The Neumann gap of a polyomino of 19 squares

A B · · · ·
· C D E F G
· H I J K L
M N O P · ·
Q R · S · ·

With ∂ψ/∂n = 0 on the boundary of these 19 unit squares, the continuum −∇² has λ₁ = 0. Bound λ₂. Where is its eigenfunction steepest?

Bounds are rounded outwards (lower ones down, upper ones up). Widths come from the printed bounds.

Let m be the mean of ψ on a square. Over adjacent pairs, Σ(m − m′)² ≤ ∫|∇ψ|², and the variance within the squares is at most ∫|∇ψ|²/π². Adding the variances between and within them gives 1/λ₂ ≤ 1/a + 1/π², where a is the gap of the squares' graph Laplacian.

Dropping CH, EJ, FK, GL, NO, OP and QR leaves a tree. Join every pair of squares by its path. By Cauchy–Schwarz, 19/a is at most the largest total length of the paths through one link.

link | smaller side | sizes | each side's summed distances to it | total length
DI | ABCDEFG | 7, 12 | 12, 25 | 7×12 + 12×12 + 7×25 = 403
HI | HMNQR | 5, 14 | 8, 31 | 5×14 + 14×8 + 5×31 = 337
IJ | JKLPS | 5, 14 | 6, 33 | 5×14 + 14×6 + 5×33 = 319
HN | MNQR | 4, 15 | 4, 45 | 4×15 + 15×4 + 4×45 = 300
CD | ABC | 3, 16 | 3, 43 | 3×16 + 16×3 + 3×43 = 225
DE | EFG | 3, 16 | 3, 43 | 3×16 + 16×3 + 3×43 = 225
MN | MQ | 2, 17 | 1, 61 | 2×17 + 17×1 + 2×61 = 173
BC | AB | 2, 17 | 1, 59 | 2×17 + 17×1 + 2×59 = 169
EF | FG | 2, 17 | 1, 59 | 2×17 + 17×1 + 2×59 = 169
JK | KL | 2, 17 | 1, 50 | 2×17 + 17×1 + 2×50 = 151
JP | PS | 2, 17 | 1, 50 | 2×17 + 17×1 + 2×50 = 151
MQ | Q | 1, 18 | 0, 78 | 18 + 78 = 96
AB | A | 1, 18 | 0, 76 | 18 + 76 = 94
FG | G | 1, 18 | 0, 76 | 18 + 76 = 94
KL | L | 1, 18 | 0, 67 | 18 + 67 = 85
PS | S | 1, 18 | 0, 67 | 18 + 67 = 85
NR | R | 1, 18 | 0, 63 | 18 + 63 = 81
IO | O | 1, 18 | 0, 43 | 18 + 43 = 61

So a ≥ 19/403 and λ₂ ≥ 0.0469. The full Laplacian has the diagonal (1, 2, 3, 3, 3, 3, 2, 3, 4, 4, 3, 2, 2, 4, 3, 3, 2, 2, 1). With 0.214 taken off it, the pivots are 0.786, 0.514, 0.839, 1.59, 2.16, 2.32, 1.36, 0.379, −7.86, 4.44, 2.11, 0.323, 1.79, 2.84, 2.38, 2.24, 1.10, 0.026, 0.099. Only I's is negative, so a > 0.214 and λ₂ ≥ 0.209. From above, try a bilinear ψ with these corner values:

−10  −9  −8   ·   ·   ·   ·
−10  −8  −5   5  14  21  24
  ·  −7  −4   4  13  21  24
−18 −13  −7   1   9  21  24
−18 −17 −11   1   3   ·   ·
−19 −18 −17   2   2   ·   ·

Summed from A to S, ∫|∇ψ|² = (16 + 52 + 60 + 490 + 492 + 340 + 54 + 252 + 438 + 508 + 640 + 54 + 94 + 312 + 640 + 240 + 12 + 172 + 10)/6 = 2438/3, ∫ψ² = (3088 + 2050 + 1326 + 244 + 3162 + 10882 + 18252 + 2286 + 300 + 1894 + 9532 + 18252 + 9844 + 5340 + 892 + 552 + 11670 + 9010 + 148)/36 = 27181/9 and ∫ψ = 5/4. Without its mean, ψ gives λ₂ ≤ 0.270. On triangles of diameter h, Crouzeix–Raviart elements with Liu's correction, and conforming linear ones, give these lower and upper bounds:

h | edges | lower | upper | width/upper | time
1 | 127 | 0.229 | 0.270 | 15% | 10 ms
1/2 | 482 | 0.240 | 0.256 | 6.3% | 20 ms
1/4 | 1876 | 0.2447 | 0.2506 | 2.4% | 50 ms
1/8 | 7400 | 0.2464 | 0.2488 | 0.96% | 0.3 s (also bounding λ₃ to λ₆)

As the last mesh also gives λ₃ ≥ 0.303, the level is simple. An accurate trial state spends these percentages of its kinetic energy in each square, uncertified:

<1  1  ·  ·  ·  ·
 ·  2  9 10  7  1
 ·  5  9 12 10  2
 2 10 11  5  ·  ·
 1  3  · <1  ·  ·

E, J and O take 33% of it, on 16% of the area.